A one-dimensional mixture of two Bose gases and one Fermi gas with contact repulsion

Spinless particles fill an infinite line, with ħ = 1, total density 1 and pair potentials λc δ(x − x′). We bound the ground-state energy per particle, E, at λ = 0.02, 0.2, 0.5 and 5.

Species | Density | Mass | c with A | c with B | c with C
A (boson) | 0.2 | 1 | 5 | 6 | 0
B (boson) | 0.3 | 1.25 | 6 | 6 | 2
C (fermion) | 0.5 | 2 | 0 | 2 | –

Bounds on E and e(γ) are rounded outwards (lower ones down, upper ones up). Gaps come from the printed numbers.

A Lieb–Liniger gas of density n, inverse mass μ and coupling g has the energy density μn³e(γ)/2, with γ = g/(μn). Here e rises from γ at weak coupling to π²/3, and is enclosed from its integral equation, at the unrounded γ. The lowest state of any symmetry is bosonic, so this is a lower bound for any set of species that share μ and g. Split H into such pieces, where the μ's of those that hold a species add to at most its 1/mass, and the g's of those that hold a pair to at most its λc. The pieces' energies add to a lower bound. Like fermions never meet, so their coupling counts as ∞.

λ | Piece | n | μ | g | γ | e(γ) ≥ | Energy
0.02 | AB | 0.5 | 0.794 | 0.1 | 0.252 | 0.202327 | 0.010040
0.02 | BC | 0.8 | 0.0058 | 0.02 | 4.31 | 1.64604 | 0.002444
0.02 | C | 0.5 | 0.4942 | ∞ | ∞ | 3.28986 | 0.101616
So E ≥ 0.1141. Unused coupling: AB 0.02, BC 0.02.
0.2 | AB | 0.5 | 0.69 | 0.8 | 2.32 | 1.155 | 0.0498
0.2 | BC | 0.8 | 0.108 | 0.4 | 4.63 | 1.705 | 0.0471
0.2 | A | 0.2 | 0.31 | 0.2 | 3.23 | 1.409 | 0.0017
0.2 | C | 0.5 | 0.392 | ∞ | ∞ | 3.289 | 0.0806
So E ≥ 0.179. Unused coupling: AB 0.4.
0.5 | AB | 0.5 | 0.58 | 2 | 6.90 | 2.030 | 0.0736
0.5 | BC | 0.8 | 0.22 | 1 | 5.68 | 1.874 | 0.1055
0.5 | A | 0.2 | 0.42 | 0.5 | 5.95 | 1.912 | 0.0032
0.5 | C | 0.5 | 0.28 | ∞ | ∞ | 3.289 | 0.0576
So E ≥ 0.239. Unused coupling: AB 1.
5 | AB | 0.5 | 0.3 | 18 | 120 | 3.182 | 0.0597
5 | BC | 0.8 | 0.5 | 10 | 25.0 | 2.823 | 0.3613
5 | A | 0.2 | 0.7 | 7 | 50.0 | 3.042 | 0.0085
So E ≥ 0.429. Unused coupling: AB 12, BB 2.

From above, a group of species shares one Lieb–Liniger wavefunction, with μ averaged over its particles and g over its pairs. Groups that overlap are independent, and add the mean field λc n n′ for each two of their species. Separate domains divide the line; n is then the density inside one, and its energy is weighted by its share.

λ | Group | Domain (share) | n | μ | g | γ | e(γ) ≤ | Energy
0.02 | AB | 1 (1) | 0.5 | 0.88 | 0.1168 | 0.265 | 0.2120 | 0.01166
0.02 | C | 1 (1) | 0.5 | 0.5 | ∞ | ∞ | 3.290 | 0.10281
Mean field adds 0.00600, so E ≤ 0.1205.
0.2 | AB | 1 (1) | 0.5 | 0.88 | 1.168 | 2.65 | 1.258 | 0.0692
0.2 | C | 1 (1) | 0.5 | 0.5 | ∞ | ∞ | 3.290 | 0.1028
Mean field adds 0.0600, so E ≤ 0.232.
0.5 | AB | 1 (1) | 0.5 | 0.88 | 2.92 | 6.64 | 2.001 | 0.1101
0.5 | C | 1 (1) | 0.5 | 0.5 | ∞ | ∞ | 3.290 | 0.1028
Mean field adds 0.1500, so E ≤ 0.363.
5 | A | 1 (0.61) | 20/61 | 1 | 25 | 76.3 | 3.125 | 0.0336
5 | C | 1 (0.61) | 50/61 | 0.5 | ∞ | ∞ | 3.290 | 0.2763
5 | B | 2 (0.39) | 10/13 | 0.8 | 30 | 48.8 | 3.037 | 0.2156
So E ≤ 0.526.

Method | λ = 0.02 | λ = 0.2 | λ = 0.5 | λ = 5
E ≥, pieces of one species (0.02 s per λ) | 0.1082 | 0.128 | 0.139 | 0.149
E ≥, pieces of up to two species (0.04 s) | 0.1141 | 0.179 | 0.239 | 0.429
E ≥, pieces of up to three species (0.04 s) | 0.1141 | 0.179 | 0.239 | 0.429
E ≤, all independent | 0.1215 | 0.261 | 0.470 | 3.450
E ≤, one group | 1.1351 | 1.136 | 1.136 | 1.136
E ≤, all apart | 0.2236 | 0.503 | 0.694 | 1.037
E ≤, best grouping | 0.1205 | 0.232 | 0.363 | 0.526
best gap/upper bound | 5.3% | 23% | 34% | 18%